A particle in a polyiamond of 34 triangles

·· ·· ▼A ▲B ▼C ▲D ▼E ▲F ·· ·· ··
·· ▼G ▲H ▼I ▲J ▼K ▲L ·· ▲M ▼N ▲O
·· ▲P ▼Q ▲R ▼S ▲T ▼U ▲V ▼W ▲X ▼Y
▲Z ▼a ▲b ▼c ▲d ▼e ▲f ▼g ·· ▼h ··

These equilateral triangles of side 1 are joined along their common edges. Bound the lowest eigenvalue λ₁ of the continuum −∇² with hard walls. How fast do the bounds converge?

Bounds are rounded outwards (lower ones down, upper ones up), and the tabulated levels μ are rounded down. Gaps and errors come from the printed numbers.

The area is 17√3/2, so Faber–Krahn gives λ₁ ≥ 1.234. Along the three lattice directions, chord lengths ℓ are at most (5, 4, 4) in S; (5, 4, 3) in Q, R, T, U and V; (4, 4, 3) in B, C, D, I, J, K, c, e, f and g. Each chord costs at least π²/ℓ², |∇ψ|² is 2/3 of the three squared derivatives' sum, and no triangle, listed or not, has a smaller Σ1/ℓ² than the first, so λ₁ ≥ (2π²/3)(1/25 + 1/16 + 1/16) ≥ 1.085.

Crouzeix–Raviart functions are linear on each triangle and match only at edge midpoints. Their lowest level μ obeys μu = 16u − 4s, where s sums u over the other edges of an edge's two triangles. By Collatz–Wielandt, the largest s/u for any positive u on the 40 inner edges bounds μ from below:

edge | u | s | s/u ≤
AB | 25 | 32 + 57 = 89 | 3.560
BC | 32 | 25 + 57 + 30 = 112 | 3.500
BI | 57 | 25 + 32 + 65 + 81 = 203 | 3.562
CD | 30 | 32 + 25 + 50 = 107 | 3.567
DE | 25 | 30 + 50 + 7 = 87 | 3.480
DK | 50 | 30 + 25 + 76 + 48 = 179 | 3.580
EF | 7 | 25 | 3.572
GH | 35 | 65 + 60 = 125 | 3.572
HI | 65 | 57 + 35 + 60 + 81 = 233 | 3.585
HQ | 60 | 35 + 65 + 43 + 72 = 215 | 3.584
IJ | 81 | 57 + 65 + 76 + 93 = 291 | 3.593
JK | 76 | 50 + 81 + 93 + 48 = 272 | 3.579
JS | 93 | 81 + 76 + 89 + 88 = 334 | 3.592
KL | 48 | 50 + 76 + 46 = 172 | 3.584
LU | 46 | 48 + 69 + 48 = 165 | 3.587
MN | 6 | 15 + 3 = 18 | 3.000
MW | 15 | 6 + 30 + 17 = 53 | 3.534
NO | 3 | 6 + 4 = 10 | 3.334
OY | 4 | 3 + 8 = 11 | 2.750
PQ | 43 | 60 + 21 + 72 = 153 | 3.559
Pa | 21 | 43 + 12 + 19 = 74 | 3.524
QR | 72 | 60 + 43 + 89 + 66 = 258 | 3.584
RS | 89 | 93 + 72 + 66 + 88 = 319 | 3.585
Rc | 66 | 72 + 89 + 35 + 39 = 235 | 3.561
ST | 88 | 93 + 89 + 69 + 65 = 316 | 3.591
TU | 69 | 46 + 88 + 65 + 48 = 247 | 3.580
Te | 65 | 88 + 69 + 39 + 34 = 230 | 3.539
UV | 48 | 46 + 69 + 30 + 27 = 172 | 3.584
VW | 30 | 15 + 48 + 27 + 17 = 107 | 3.567
Vg | 27 | 48 + 30 + 17 = 95 | 3.519
WX | 17 | 15 + 30 + 8 + 7 = 60 | 3.530
XY | 8 | 4 + 17 + 7 = 28 | 3.500
Xh | 7 | 17 + 8 = 25 | 3.572
Za | 12 | 21 + 19 = 40 | 3.334
ab | 19 | 21 + 12 + 35 = 68 | 3.579
bc | 35 | 66 + 19 + 39 = 124 | 3.543
cd | 39 | 66 + 35 + 39 = 140 | 3.590
de | 39 | 65 + 39 + 34 = 138 | 3.539
ef | 34 | 65 + 39 + 17 = 121 | 3.559
fg | 17 | 27 + 34 = 61 | 3.589

So μ ≥ 16 − 4×97/27 = 44/27, from IJ. Liu's bound 1/λ₁ ≤ 1/μ + (0.1893h)² allows for what such functions miss on triangles of side h. With h = 1 it gives λ₁ ≥ 1.539. From above, take a continuous piecewise linear ψ with these values on the lattice with h = 1/2, where dots lie on the wall:

         ·   ·   ·   ·   ·   ·   ·
           ·   3   5   5   3   0   ·
     ·   ·   ·   8  11   8   ·   ·   ·   ·   ·
       ·   4  10  15  15   9   ·   ·   0   0   ·
         ·  10  17  19  16   9   ·   1   1   0   ·
       ·   7  15  19  19  14   8   3   1   0   ·
     ·   4  10  14  16  14  10   5   ·   0   ·
   ·   2   4   7   9   9   7   4   ·   ·   ·
 ·   ·   ·   ·   ·   ·   ·   ·   ·       ·

With Σψ² = 4504 and Σψψ′ = 11848 over neighbouring pairs, λ₁ ≤ 32(13512 − 11848)/(13512 + 11848) ≤ 2.100. On finer meshes, the same two methods give:

h | edges | μ | lower | upper | gap/upper | time
1/2 | 182 | 1.85247 | 1.8222 | 2.0871 | 13% | 10 ms
1/4 | 772 | 1.91043 | 1.90229 | 1.99596 | 4.7% | 20 ms
1/8 | 3176 | 1.93288 | 1.93079 | 1.96584 | 1.8% | 50 ms
1/16 | 12880 | 1.94183 | 1.94130 | 1.95504 | 0.70% | 0.7 s (also bounding λ₂ to λ₅)

Given λ₂ ≥ 4.37 from the last mesh, Lehmann–Goerisch with 2737 quartic functions narrows this to 1.948096 ≤ λ₁ ≤ 1.948150.

Against λ₁ ≈ 1.94812, halving h divides the lower bound's error by 2.75, 2.64 and 2.54 in turn, and the upper bound's by 2.91, 2.70 and 2.56. The widest corners are 300°, where ψ grows as r^(3/5), so the factor should tend to 2^(6/5) = 2.30 rather than 4.